A moment hierarchy for spins 3/2 on a 14-site fragment of the body-centred cubic lattice

All 14 sites have spin s = 3/2. H = Σ J Sᵢ·Sⱼ over 24 bonds:
J = 1 on 1–3, 1–4, 2–3, 2–4, 3–5, 3–6, 3–7, 3–8, 4–7, 4–8, 4–9, 4–10, 5–11, 6–11, 7–11, 7–12, 8–11, 8–12, 9–12, 10–12, 11–13, 11–14, 12–13, 12–14
It has 2.7×10⁸ states and 256 site symmetries. Enclose its ground-state energy E₀.

Bounds, including those in the coupled state's steps, are rounded outwards (lower ones down, upper ones up). Gaps and percentages come from the printed bounds.

Luttinger–Tisza. As a matrix, J + diag(μ) ⪰ 0 for μ = 2 on {1,2,5,6,9,10,13,14}, 6 on {3,4,11,12} and 4 on {7,8}. Then H + ½Σ μSᵢ² is a sum of squares, and E₀ ≥ −½Σ μ s(s+1) = −½(8×2×3.75 + 4×6×3.75 + 2×4×3.75) ≥ −90.000. With s² instead, unentangled states have ⟨H⟩ ≥ −54.000.

Or split H into solvable pieces and their symmetry images, and add up the minima. S(A) sums the spins on the sites A:
  S₃·S(1,2,5,6,7,8) ≥ −(3/2)×(9 + 1) = −15; likewise S₄·S(1,2,7,8,9,10), S₁₁·S(5,6,7,8,13,14) and S₁₂·S(7,8,9,10,13,14)
So E₀ ≥ −4×15 = −60. Luttinger–Tisza's optimum would make S₃·S(1,2,5,6,7,8) ≈ −22.5, below its minimum.

From above, couple spins of sizes a and b to c (a ⊗ b → c), step by step. In a coupled state Sᵢ acts as gᵢS(A) (projection theorem), with g = 1 at first. Joining A to B adds the energy K times the product S(A)·S(B), where K = Σ J gᵢgⱼ over the bonds between them:
  Align S(1,2) to 3: g = 1/2.
  Align S(4,12) to 3: g = 1/2.
  Align S(5,6,7,8,13,14) to 9: g = 1/6.
  Align S(9,10) to 3: g = 1/2.
  S(5,6,7,8,13,14) with S₁₁, 9 ⊗ 3/2 → 15/2: product (63.75 − 90 − 3.75)/2 = −15, K = 6×1×(1/6) = 1, energy −15; g scales by (90 − 15)/63.75 = 20/17 and −3/17.
  S(1,2) with S(5,6,7,8,11,13,14), 3 ⊗ 15/2 → 21/2: product (120.75 − 12 − 63.75)/2 = 22.5, K = 0, energy 0; g scales by (12 + 22.5)/120.75 = 2/7 and 5/7.
  S(1,2,5,6,7,8,11,13,14) with S₃, 21/2 ⊗ 3/2 → 9: product (90 − 120.75 − 3.75)/2 = −17.25, K = 2×1×(1/7) + 4×1×(50/357) = 302/357, energy −3473/238; g scales by (120.75 − 17.25)/90 = 23/20 and −3/20.
  S(1,2,3,5,6,7,8,11,13,14) with S(9,10), 9 ⊗ 3 → 12: product (156 − 90 − 12)/2 = 27, K = 0, energy 0; g scales by (90 + 27)/156 = 3/4 and 1/4.
  S(1,2,3,5…11,13,14) with S(4,12), 12 ⊗ 3 → 9: product (90 − 156 − 12)/2 = −39, K = 2×1×(69/560)×(1/2) + 6×1×(115/952)×(1/2) + 4×1×(1/8)×(1/2) = 7003/9520, energy < −28.6887.
So E₀ ≤ −15 − 3473/238 − 28.6887 < −58.281, with S = 9.

Matrix-product states of spin 9 keeping 10, 30, 100 and 273 multiplets (5 s) certify E₀ ≤ −59.319, −59.451, −59.4550 and −59.4550. From below, minimize ⟨H⟩ over moments that obey ⟨O†O⟩ ≥ 0 for O in a growing span of operators, and two commutator conditions that any ground state meets. Quadratics are Sᵢ·Sⱼ, Sᵢ×Sⱼ and the symmetric traceless tensors SᵢᵃSⱼᵇ (also with i = j). Gaps are relative to the best trial energy, −59.4550:
  the identity and the 14 spins, which is Luttinger–Tisza with the best μ (10 moments, <0.1 s): E₀ ≥ −90.000, gap 51%
  + quadratics on the 24 bonds (66 moments, 0.1 s): E₀ ≥ −61.615, gap 3.6%
  + quadratics on 67 pairs within distance 2 (169 moments, 0.2 s): E₀ ≥ −59.561, gap 0.18%
  + quadratics on all 91 pairs (181 moments, 0.3 s): E₀ ≥ −59.494, gap 0.066%
  + ⟨[H, Sᵢ·Sⱼ×Sₖ]⟩ = 0 (181 moments, 0.2 s): E₀ ≥ −59.492, gap 0.062%
  + ⟨[O†, [H, O]]⟩ ≥ 0 (181 moments, 0.8 s): E₀ ≥ −59.487, gap 0.054%
  + Sᵢ(Sⱼ·Sₖ) and Sᵢ·Sⱼ×Sₖ on connected sites (852 moments, 3 s): E₀ ≥ −59.4571, gap 0.0035%
So −4.24694 ≤ E₀/14 ≤ −4.24678. Entanglement gains at least −54 + 59.455 = 5.455, and the enclosure's width, 0.0021, is 0.038% of that.

The quadratics gain 30.506 in reaching −59.494. That bound falls to −61.654 (7% of the gain lost) without Sᵢ·Sⱼ, falls to −74.984 (51% of the gain lost) without Sᵢ×Sⱼ and barely changes without the tensors.

Uncertified mean ⟨Sᵢ·Sⱼ⟩ in the last relaxation (trial state in brackets), for 90 of the 91 pairs:
  distance 1: −2.50 (−2.50) on 16 pairs like 1–3, −2.43 (−2.43) on 8 pairs like 3–7
  distance 2: 2.25 (2.25) on 4 pairs like 1–2, 2.19 (2.19) on 16 pairs like 1–5, 2.21 (2.21) on 16 pairs like 1–7, 2.14 (2.14) on 4 pairs like 3–4, 2.03 (2.03) on 2 pairs like 3–12
  distance 3: −2.07 (−2.07) on 16 pairs like 1–11
  distance 4: 2.14 (2.14) on 8 pairs like 1–13
The pieces' gap of 0.92% arises as the trial state's unrounded correlations give S₃·S(1,2,5,6,7,8) ≈ −14.86 against −15.

With ⟨H⟩ at most the trial energy, quadratics and commutators certify that in any ground state ⟨Sᵢ·Sⱼ⟩, averaged over the 8 pairs like 3–7, is in [−2.45, −2.41], below the unentangled limit −2.25. Likewise 89.7 ≤ S(S+1) ≤ 90.2, so the total spin is 9. As no loop is frustrated, Lieb–Mattis agrees.